Frustrating spins 5/2 on a 6-site fragment of the face-centred cubic lattice

All 6 sites have spin s = 5/2. H = Σ J Sᵢ·Sⱼ over 8 bonds:
J = 2 on 2–4
J = −1 on 1–3, 2–3, 2–6, 5–6
J = x on 1–2, 2–5, 3–6
As x rises from 0, bound the first point x* at which the ground state's total spin changes.

Bounds are rounded outwards (lower ones down, upper ones up), and the intercepts and slopes of the states' lines are rounded up. Percentages come from the printed bounds.

Write H = A + xB. For x ≤ 0, Lieb–Mattis applies to the sublattices {1,2,3,5,6} and {4}, of spins 5×5/2 = 25/2 and 5/2, so S = 10. Let E be the lowest energy with S = 10, and F that of the other 15 sectors. Certified diagonalization (0.4 s) gives, at x = 0:
S | multiplets | energy ≥ | slope ⟨B⟩ ≤
6 | 505 | −36.348 | 5.411
7 | 405 | −37.279 | 8.387
8 | 300 | −38.196 | 11.426
9 | 204 | −39.097 | 14.514
10 | 126 | −39.982 | 17.639
11 | 70 | −36.829 | 16.723
12 | 35 | −32.796 | 16.261
13 | 15 | −27.575 | 16.473
The 8 sectors left out have energy ≥ −35.406.

Split B into solvable pieces, with S(…) summing spins:
  S₂·S(1,5) ≥ −(5/2)×(5 + 1) = −15
  S₃·S₆ ≥ −(5/2)×(5/2 + 1) = −8.75
So B ≥ −15 − 8.75 = −23.75. By Weyl, F ≥ −39.097 − 23.75x while E's state at x = 0 gives E ≤ −39.981 + 17.639x, so x* ≥ 0.884/41.389 ≥ 0.0213.

E and F are concave, so they lie above their chords and below their states' lines ⟨A⟩ + x⟨B⟩. The spin holds while one of E's lines is under F's chords, and has changed once one of F's lines is under E's chords. A coarse scan first finds the spin changed at x = 0.5, so start there.
x = 0.5: E ≥ −31.716 with line −38.843 + 14.257x, and F ≥ −35.875 (S = 0) with line −30.904 − 9.94x.
  −39.981 + 17.639x minus F's chord is −0.884 at 0 and 4.7135 at 0.5, so x* ≥ 0.5×0.884/5.5975 ≥ 0.078.
  −30.904 − 9.94x minus E's chord is 9.078 at 0 and −4.158 at 0.5, so x* ≤ 0.5×9.078/13.236 ≤ 0.35.
x = 0.2: E ≥ −36.508 with line −39.914 + 17.032x, and F ≥ −36.256 (S = 9) with line −39.02 + 13.826x.
  [0, 0.2] is safe: at worst, at 0.2, −36.507 < −36.256.
  −39.914 + 17.032x minus F's chord is −0.2516 at 0.2 and 4.477 at 0.5, so x* ≥ 0.2 + 0.3×0.2516/4.7286 ≥ 0.21.
  −39.02 + 13.826x minus E's chord is 0.2532 at 0.2 and −0.391 at 0.5, so x* ≤ 0.2 + 0.3×0.2532/0.6442 ≤ 0.32.
x = 0.25: E ≥ −35.663 with line −39.86 + 16.795x, and F ≥ −35.571 (S = 9) with line −38.961 + 13.564x.
  [0.2, 0.25] is safe: at worst, at 0.25, −35.661 < −35.571.
  −39.86 + 16.795x minus F's chord is −0.09025 at 0.25 and 4.4125 at 0.5, so x* ≥ 0.25 + 0.25×0.09025/4.50275 ≥ 0.255.
  −38.961 + 13.564x minus E's chord is 0.093 at 0.25 and −0.463 at 0.5, so x* ≤ 0.25 + 0.25×0.093/0.556 ≤ 0.292.
x = 0.3: E ≥ −34.83 with line −39.779 + 16.501x, and F ≥ −34.931 (S = 8) with line −37.965 + 10.117x.
  −39.86 + 16.795x minus F's chord is −0.09025 at 0.25 and 0.1095 at 0.3, so x* ≥ 0.25 + 0.05×0.09025/0.19975 ≥ 0.2725.
  −38.961 + 13.564x minus E's chord is 0.093 at 0.25 and −0.0618 at 0.3, so x* ≤ 0.25 + 0.05×0.093/0.1548 ≤ 0.2801.
x = 0.275: E ≥ −35.244 with line −39.8242 + 16.6556x, and F ≥ −35.2332 (S = 9) with line −38.9211 + 13.4111x.
  [0.25, 0.275] is safe: at worst, at 0.275, −35.243 < −35.234.
  −39.8242 + 16.6556x minus F's chord is −0.01071 at 0.275 and 0.10348 at 0.3, so x* ≥ 0.275 + 0.025×0.01071/0.11419 ≥ 0.2773.
  −38.9211 + 13.4111x minus E's chord is 0.0109525 at 0.275 and −0.06777 at 0.3, so x* ≤ 0.275 + 0.025×0.0109525/0.0787225 ≤ 0.2785.
x = 0.279: E ≥ −35.1774 with line −39.8176 + 16.632x, and F ≥ −35.1796 (S = 9) with line −38.9139 + 13.3851x.
  −39.8242 + 16.6556x minus F's chord is −0.01071 at 0.275 and 0.0023124 at 0.279, so x* ≥ 0.275 + 0.004×0.01071/0.0130224 ≥ 0.2782.
  −38.9139 + 13.3851x minus E's chord is 0.0110025 at 0.275 and −0.0020571 at 0.279, so x* ≤ 0.275 + 0.004×0.0110025/0.0130596 ≤ 0.2784.

So 0.2782 ≤ x* ≤ 0.2784. The width is 0.072% of the lower end, and Weyl's bound reached 7.7% of that end. To first order in x, S = 9 would cross at (−39.097 + 39.982)/(17.639 − 14.514) ≈ 0.283. Classical spins start to cant near 0.293. Further diagonalization finds a ground state with S = 9 at x = 0.279; S = 0 at x = 0.5; S = 3 at x = 1; S = 4 at x = 1.5; S = 5 at x = 2, 3, 5 and 10.